Bound states of a network with seven attractive vertices and four leads

The wires are AB, AC, AD, CE, FH, HI of length 1; CF, DG, FJ, IJ of length 2. Half-infinite leads start at B, C (two of them) and F. A continuous ψ has the energy ∫ψ′² + Σαψ(vertex)², with α = −2 at A, B, D, F, H, I and J; α = 0 at C, E and G. Count the levels λ = −κ² below the continuum, and bound them.

Bounds on λ and κ are rounded outwards (lower ones down, upper ones up), and for the supersolution κ coth κℓ is rounded down and κ/sinh κℓ up. Percentages and factors come from the printed bounds, and are rounded up.

For given vertex values, named after the vertices, the least energy is approached with ψ linear on the wires and nearly constant on the leads:

A² − B² + 5C²/2 − D²/2 + E² + G²/2 − I²/2 − J² − 2AB − 2AC − 2AD − 2CE − CF − DG − 2FH − FJ − 2HI − IJ
= −(B + A)² + (E − C)² + (1/2)(G − D)² − (D + A)² + 3(A − C/3)² + (7/6)(C − 3F/7)² − (3/14)(F + 14H/3 + 7J/3)² + (14/3)(H − 3I/14 + J/2)² − (5/7)I² − J².

With five negative squares, there are exactly five negative levels.

Cutting every wire at its midpoint lowers all levels, and forcing ψ = 0 at a vertex's neighbours raises the lowest. Either way, each attractive vertex is left at the centre of a star, whose κ solves one equation.

vertex | cut star | pinned star
A | κ[3 tanh(κ/2)] = 2, κ ≤ 1.223 | unbound: Σ1/ℓ = 3 ≥ 2
B | κ[1 + tanh(κ/2)] = 2, κ ≤ 1.279 | κ[1 + coth(κ)] = 2, κ ≥ 0.796
D, I | κ[tanh(κ/2) + tanh(κ)] = 2, κ ≤ 1.362 | κ[coth(κ) + coth(2κ)] = 2, κ ≥ 0.742
F | κ[1 + tanh(κ/2) + 2 tanh(κ)] = 2, κ ≤ 0.758 | unbound: Σ1/ℓ = 2 ≥ 2
H | κ[2 tanh(κ/2)] = 2, κ ≤ 1.544 | unbound: Σ1/ℓ = 2 ≥ 2
J | κ[2 tanh(κ)] = 2, κ ≤ 1.2 | κ[2 coth(2κ)] = 2, κ ≥ 0.957

So −2.39 ≤ λ₁ ≤ −0.915.

For given vertex values, the least energy plus κ²∫ψ² is a quadratic form. Its matrix Q has the diagonal α + κ×(leads) + Σκ coth κℓ and the off-diagonals −κ/sinh κℓ. At κ = 1.3, (κ coth κℓ, κ/sinh κℓ) is (1.508, 0.766) for ℓ = 1; (1.314, 0.195) for ℓ = 2. Rounded down and applied to (2, 2, 1, 3, 1, 5, 1, 19, 20, 8), Q gives

A: 2.524×2 − 0.766×(2 + 1 + 3) = 0.452
B: 0.808×2 − 0.766×2 = 0.084
C: 6.930×1 − 0.766×(2 + 1) − 0.195×5 = 3.657
D: 0.822×3 − 0.766×2 − 0.195×1 = 0.739
E: 1.508×1 − 0.766×1 = 0.742
F: 3.436×5 − 0.195×(1 + 8) − 0.766×19 = 0.871
G: 1.314×1 − 0.195×3 = 0.729
H: 1.016×19 − 0.766×(5 + 20) = 0.154
I: 0.822×20 − 0.766×19 − 0.195×8 = 0.326
J: 0.628×8 − 0.195×(5 + 20) = 0.149

Such a positive vector with no negative row (a supersolution) makes Q positive semidefinite, so λ₁ ≥ −1.69. In general Q has one negative pivot for each level below −κ². Take the pivots from A to J.

At κ = 1.291 they are 2.51, 0.558, 6.56, 0.456, 1.41, 3.40, 1.22, 0.831, 0.098, 0.022, and at 1.29 the negative one is J's −0.0044, so −1.6667 ≤ λ₁ ≤ −1.6641.
At κ = 1.179 they are 2.28, 0.322, 5.88, 0.050, 1.21, 2.99, 0.092, 0.627, −0.398, 0.611, and at 1.178 the negative ones are G's −0.052 and I's −0.36, so −1.3901 ≤ λ₂ ≤ −1.3876.
At κ = 0.915 they are 1.79, −0.245, 5.63, 0.522, 1.12, 2.09, 0.789, 0.164, −4.41, 0.00022, and at 0.914 the negative ones are B's −0.25, I's −4.5 and J's −0.0016, so −0.8373 ≤ λ₃ ≤ −0.8353.
At κ = 0.817 they are 1.64, −0.460, 4.97, 0.127, 1.05, 1.77, 0.015, −0.029, 27.6, −0.175, and at 0.816 the negative ones are B's −0.46, G's −0.0083, H's −0.029 and J's −0.18, so −0.6675 ≤ λ₄ ≤ −0.6658.
At κ = 0.323 they are 1.10, −1.52, 2.91, −0.815, 0.722, 0.392, 0.822, −2.41, 0.0024, −0.923, and at 0.322 the negative ones are B's −1.5, D's −0.82, H's −2.4, I's −0.00073 and J's −0.61, so −0.10433 ≤ λ₅ ≤ −0.10368.

Against those upper bounds, κ² of the deepest cut stars overstates the binding energies by at most 44%, 34%, a factor of 2.3, a factor of 2.5 and a factor of 15, and the supersolution, with κ set just above the numerical ground state's, overstates the first by at most 1.6%.

With R the inverse of the zero-energy form's matrix, changing one α by −1/Rᵥᵥ makes that form singular, and a level passes through zero.

vertex | α | Rᵥᵥ | the count becomes
A | −2 | 2/5 | 6 for α < −9/2
B | −2 | −3/5 | 4 for α ≥ −1/3
C | 0 | 3/5 | 6 for α < −5/3
D | −2 | −3/5 | 4 for α ≥ −1/3
E | 0 | 8/5 | 6 for α < −5/8 ≈ −0.625
F | −2 | −7/5 | 4 for α ≥ −9/7 ≈ −1.29
G | 0 | 7/5 | 6 for α < −5/7 ≈ −0.714
H | −2 | −1/10 | 4 for α ≥ 8
I | −2 | −7/5 | 4 for α ≥ −9/7 ≈ −1.29
J | −2 | −1 | 4 for α ≥ −1